Partition function of an Ising spin glass on a 2×5 square grid

Spins σ = ±1 on sites a to j have H = −ΣJσσ′ over 13 bonds.
J = 1: af, ch, de, ej, fg, gh, hi, ij
J = −1: ab, bc, bg, cd, di
Bound ln Z at kT = 2.

Bounds are rounded outwards (lower ones down, upper ones up), and the gaps between them come from the printed numbers.

As a trial state, keep only the tree ab, bc, bg, cd, ch, de, ej, fg, hi. Correlations multiply along it, with t = tanh(1/2) = 0.4621, so the other bonds' J⟨σσ⟩ are: af via bg, t³; di via ch, t³; gh via bc, t³; ij via hcde, −t⁵. Gibbs–Bogoliubov adds (3t³ − t⁵)/T to 10 ln 2 + 9 ln cosh(1/2), so ln Z ≥ 8.149. Retuning the tree's correlations gives 8.243, with bg moving most, to −0.72.

If a random tree contains each bond with probability ρ, then H is the mean of tree models with couplings J/ρ, and convexity bounds ln Z from above. With the two trees
ab, bg, cd, de, di, fg, gh, hi, ij
ab, af, bc, ch, de, di, ej, gh, hi
equally likely, ln Z ≤ 10 ln 2 + 5 ln cosh(1/2) + 4 ln cosh(1) ≤ 9.268. Over all 209 spanning trees, ρ is the effective resistance: 11/19 on ch; 123/209 on bg, di; 149/209 on bc, cd, gh, hi; 153/209 on ab, af, de, ej, fg, ij. That gives 9.111.

Any n sites can hold Σρ ≤ n − 1, and within that limit the best ρ evens out |J|/ρ. The densest part is the whole graph, with Σ|J| = 13 for nine tree bonds. So ln Z ≤ 10 ln 2 + 9 ln cosh(13/18) ≤ 9.100, whatever the signs.

Splitting Z by the relative signs of some spins merges them into one, which feels the sum of their fields. Each line bounds one branch's ln Z with its own best ρ, after any constant ΣJσσ′/T among the merged spins.
d = j: field −c + 2e; 9 ln 2 + ln cosh(1) + 5 ln cosh(7/10) + 2 ln cosh(1/2) ≤ 8.049
d = −j: field −c − 2i; 9 ln 2 + ln cosh(1) + 6 ln cosh(3/4) ≤ 8.222
d = j = h: field 2e + g + i; 8 ln 2 + ln cosh(1) + 3 ln cosh(2/3) + 3 ln cosh(1/2) ≤ 6.962
d = j = −h: field −2c + 2e − g − i; 8 ln 2 + 2 ln cosh(1) + 4 ln cosh(3/4) + ln cosh(1/2) ≤ 7.566
d = −j = h: field g − i; 8 ln 2 + 3 ln cosh(2/3) + 3 ln cosh(1/2) ≤ 6.528
d = −j = −h: field −2c − g − 3i; 8 ln 2 + ln cosh(3/2) + ln cosh(1) + 4 ln cosh(3/4) ≤ 7.868
d = j = h = b: field −a − c + 2e + i; 7 ln 2 + ln cosh(1) + 5 ln cosh(1/2) ≤ 5.8864
d = j = h = −b: field a + c + 2e + 2g + i; 7 ln 2 + 2 ln cosh(1) + 2 ln cosh(3/4) + 2 ln cosh(1/2) ≤ 6.4764
d = j = −h = b: field −a − 3c + 2e − 2g − i; 7 ln 2 + ln cosh(3/2) + 2 ln cosh(1) + 2 ln cosh(3/4) + ln cosh(1/2) ≤ 7.2117
d = j = −h = −b: field a − c + 2e − i; 7 ln 2 + ln cosh(1) + 5 ln cosh(1/2) ≤ 5.8864
d = −j = h = b: field −a − c − i; 7 ln 2 + 5 ln cosh(1/2) ≤ 5.4527
d = −j = h = −b: field a + c + 2g − i; 7 ln 2 + ln cosh(1) + 2 ln cosh(3/4) + 2 ln cosh(1/2) ≤ 6.0426
d = −j = −h = b: field −a − 3c − 2g − 3i; 7 ln 2 + 2 ln cosh(3/2) + ln cosh(1) + 2 ln cosh(3/4) ≤ 7.5133
d = −j = −h = −b: field a − c − 3i; 7 ln 2 + ln cosh(3/2) + 4 ln cosh(1/2) ≤ 6.1880
The table sums Z over these branches and those of further splits, giving each its own retuned tree for the lower bound. The spins are picked greedily for the upper bound, in an untimed search. Gaps are relative to ln Z − 10 ln 2, which by enumeration is 1.655.
spins merged | ln Z ≥ | ln Z ≤ | gap | time
dj | 8.385 | 8.833 | 27% | 0.08 s
djh | 8.454 | 8.746 | 18% | 0.1 s
djhb | 8.533 | 8.648 | 6.9% | 0.1 s
djhbf | 8.586 | 8.587 | 0.060% | 0.04 s

Of four rings of 4 bonds, deji is frustrated. Enumeration gives the levels −11 (×6), −9 (×4), −7 (×36), −5 (×94), … and ln Z = 8.586. Bethe's choice ρ = 1 gives 8.493, which the bounds already show to be too low. At other temperatures, without branching, ln Z is bounded as follows.
T | tree ≥ | exact | reweighted ≤
8 | 7.00 | 7.03 | 7.08
4 | 7.22 | 7.34 | 7.51
1 | 12.69 | 13.01 | 14.19
1/2 | 23.41 | 23.81 | 26.73